Exactly solvable pieces for the SU(4) Heisenberg model on the square-kagome lattice with centred squares, J = (3/4, 1/2, 1)

SU(4) spins, each with four colours, sit on the infinite square-kagome lattice with centred squares. Its 2D cell has seven sites (A1 to A4, B1, B2, C), and B1(0,−1) is B1 shifted by (0,−1) cells. Each cell's 16 bonds form three symmetry classes:
class 1, J₁ = 3/4: A1–B1, A1–B2, A2–B1(0,−1), A2–B2(1,0), A3–B1(0,−1), A3–B2, A4–B1, A4–B2(1,0) (making a connected net)
class 2, J₂ = 1/2: A1–A3, A1–A4, A2–A3, A2–A4 (making squares)
class 3, J₃ = 1: A1–C, A2–C, A3–C, A4–C (spokes, making four-arm stars)
H = Σ J Pᵢⱼ counts each bond once, and Pᵢⱼ swaps two sites' colours. Bound the ground-state energy per site, e.

Decimal bounds are rounded outwards (lower ones down, upper ones up). Gaps and percentages come from the printed numbers.

Let pₖ be the mean of ⟨P⟩ over class k. The classes have 8/7, 4/7 and 4/7 bonds per site, so e = (6/7)p₁ + (2/7)p₂ + (4/7)p₃. An operator inequality on a small piece, averaged over its symmetry copies, constrains p₁, p₂ and p₃ in any state. Minimizing e under such constraints gives a lower bound. A piece's sites are numbered as listed. The sum C of all swaps within a set equals Σ (column − row) over the boxes of its Young diagram, which has at most four rows, and subsets' diagrams combine by the Littlewood–Richardson rule. Diagrams are given by row lengths, in the order of the C terms.

Single bonds allow −1 ≤ p₁, p₂, p₃ ≤ 1, so e ≥ −12/7, with the optimum p = (−1, −1, −1).

Stars.
(a) On the four-arm star {B1, A1, A4, A2(0,1), A3(0,1)}, P₁₂+P₁₃+P₁₄+P₁₅ = C(1…5) − C(2…5) has minimum −3, at [2,1³] [2,1,1] (C = −5, −2), and next −2, for example at [2,2,1] [2,2] (C = −2, 0). Its four bonds of class 1 give 4p₁ ≥ −3, which the last optimum's −4 violates.
(b) The four-arm star {C, A1, A2, A3, A4} has the levels of (a). Its four bonds of class 3 give 4p₃ ≥ −3, which the last optimum's −4 violates.
(c) On the five-arm star {A1, A3, A4, B1, B2, C}, P₁₂+P₁₃+P₁₄+P₁₅+P₁₆ = C(1…6) − C(2…6) has minimum −3, at [2,2,1,1] [2,2,1] (C = −5, −2) and [3,1³] [3,1,1] (C = −3, 0), and next −2, for example at [3,2,1] [3,2] (C = 0, 2). Its bonds 1–4, 1–5 (class 1), 1–2, 1–3 (class 2) and 1–6 (class 3) give 2p₁ + 2p₂ + p₃ ≥ −3, which the last optimum's −5 violates.
By (a), (b) and (c), e = (1/7)(4p₁) + (3/28)(4p₃) + (1/7)(2p₁ + 2p₂ + p₃) ≥ −3/7 − 9/28 − 3/7 = −33/28, now at p = (−3/4, −3/8, −3/4).

Simplices gain nothing, as p = (−3/4, −3/8, −3/4) still satisfies both inequalities kept for these pieces: 2p₁ + p₂ ≥ −3, from equal weights on the triangle {A1, A3, B2}; and p₂ + 2p₃ ≥ −3, from equal weights on the triangle {A1, A4, C}.

Complete multipartite pieces.
(d) On the square pyramid {C, A1, A2, A3, A4}, P₁₂+P₁₃+P₁₄+P₁₅+P₂₄+P₂₅+P₃₄+P₃₅ = C(1…5) − C(4,5) − C(2,3) has minimum −5, at [2,1³] [2] [1,1] (C = −5, 1, −1), up to swapping like groups of sites, and next −4, at [2,2,1] [2] [2] (C = −2, 1, 1). Its bonds 2–4, 2–5, 3–4, 3–5 (class 2) and 1–2, 1–3, 1–4, 1–5 (class 3) give 4p₂ + 4p₃ ≥ −5, which the last optimum's −9/2 satisfies.
They gain nothing, as p = (−3/4, −3/8, −3/4) still satisfies all 4 inequalities kept for these pieces. The others aren't listed here.

Pieces with weighted inner bonds gain nothing, as p = (−3/4, −3/8, −3/4) still satisfies all 55 inequalities kept for these pieces, which aren't listed here.

Trial states give upper bounds.
A group of n sites, antisymmetrized in n colours, has P = −1 inside. Between groups of n and m sites with s colours in common, ⟨P⟩ = s/(nm).
Colour {A1, A4} with 1,2, {A2, B2(1,0)} with 1,3, {A3, C} with 3,4, {B1, A3(0,1)} with 3,4, {B2, A2(−1,0)} with 2,4, {A1(0,1), B1(0,1)} with 2,4 and {A4(0,1), C(0,1)} with 1,3, and repeat by (1,1) and (1,−1). Then p₁ = (4 × (−1) + 6 × 0 + 6 × 1/4)/16 = −5/32, p₂ = (−1 + 3 × 0 + 4 × 1/4)/8 = 0 and p₃ = (2 × (−1) + 4 × 0 + 2 × 1/4)/8 = −3/16, so e ≤ −27/112 < −0.2410.
Colour {A1, A4, B1, C} with 1,2,3,4, {A2, A3, B1(0,−1), B2(1,0)} with 1,2,3,4, {B2, A2(−1,0)} with 1,2 and {A1(0,1), A3(0,1), A4(0,1), C(0,1)} with 1,2,3,4, and repeat by (1,1) and (1,−1). Then p₁ = (6 × (−1) + 10 × 1/4)/16 = −7/32, p₂ = (4 × (−1) + 4 × 1/4)/8 = −3/8 and p₃ = (5 × (−1) + 3 × 1/4)/8 = −17/32, so e ≤ −67/112 < −0.5982.
Random colours have e = 3/7, and the second state gains 115/112 on that.

Each row keeps the pieces above it, except in the last column. Gaps run from the exact fractions above to the −67/112 of the second state, relative to that gain.
pieces added | inequalities kept for these pieces (the strongest for each left side) | e ≥ | gap | e ≥ from these and single bonds
single bonds | 6 | −1.7143 | 109% | −1.7143
stars | 14 | −1.1786 | 57% | −1.1786
simplices | 2 | −1.1786 | 57% | −1.7143
complete multipartite pieces | 4 | −1.1786 | 57% | −1.5000
pieces with weighted inner bonds | 55 | −1.1786 | 57% | −1.3572
The last column also rests on:
  4p₁ − p₂ ≥ −3, from weights 2 (1–2, 1–3) and −1 (2–3) on the triangle {B1, A1, A4}
  −p₂ + 4p₃ ≥ −3, from weights 2 (1–2, 1–3) and −1 (2–3) on the triangle {C, A1, A3}
  8p₂ + 4p₃ ≥ −7, from weights 2 (2–4, 2–5, 3–4, 3–5) and 1 (1–2, 1–3, 1–4, 1–5) on the square pyramid {C, A1, A2, A3, A4}
  for complete multipartite pieces, e = (6/7)p₁ + (2/7)p₃ + (1/14)(4p₂ + 4p₃) ≥ −6/7 − 2/7 − 5/14 = −3/2
  for pieces with weighted inner bonds, e = (3/14)(4p₁ − p₂) + (1/14)(−p₂ + 4p₃) + (1/14)(8p₂ + 4p₃) ≥ −9/14 − 3/14 − 1/2 = −19/14
Of the inequalities kept in all rows together, 66 aren't printed above, as no bound in the table needs them.

So −1.1786 ≤ e ≤ −0.5982. The second state leaves slack 17/8 in (a), 7/8 in (b) and 41/32 in (c). Multiplied by 1/7, 3/28 and 1/7, that is 52%, 16% and 32% of the gap of 65/112. With e ≤ −67/112, single bonds and the lettered inequalities force −0.750 ≤ p₁ ≤ −0.031; −0.750 ≤ p₃ ≤ 0.579. Separable pairs have p₁ ≥ 0, so there are entangled bonds in class 1.

Varying J₁ alone needs no new inequality. The bound is then a broken line:
J₁ | optimal p | e ≥
0 to 1/4 | (−5/8, −1/2, −3/4) | −4/7 − (5/7)J₁
1/4 to 2 | (−3/4, −3/8, −3/4) | −15/28 − (6/7)J₁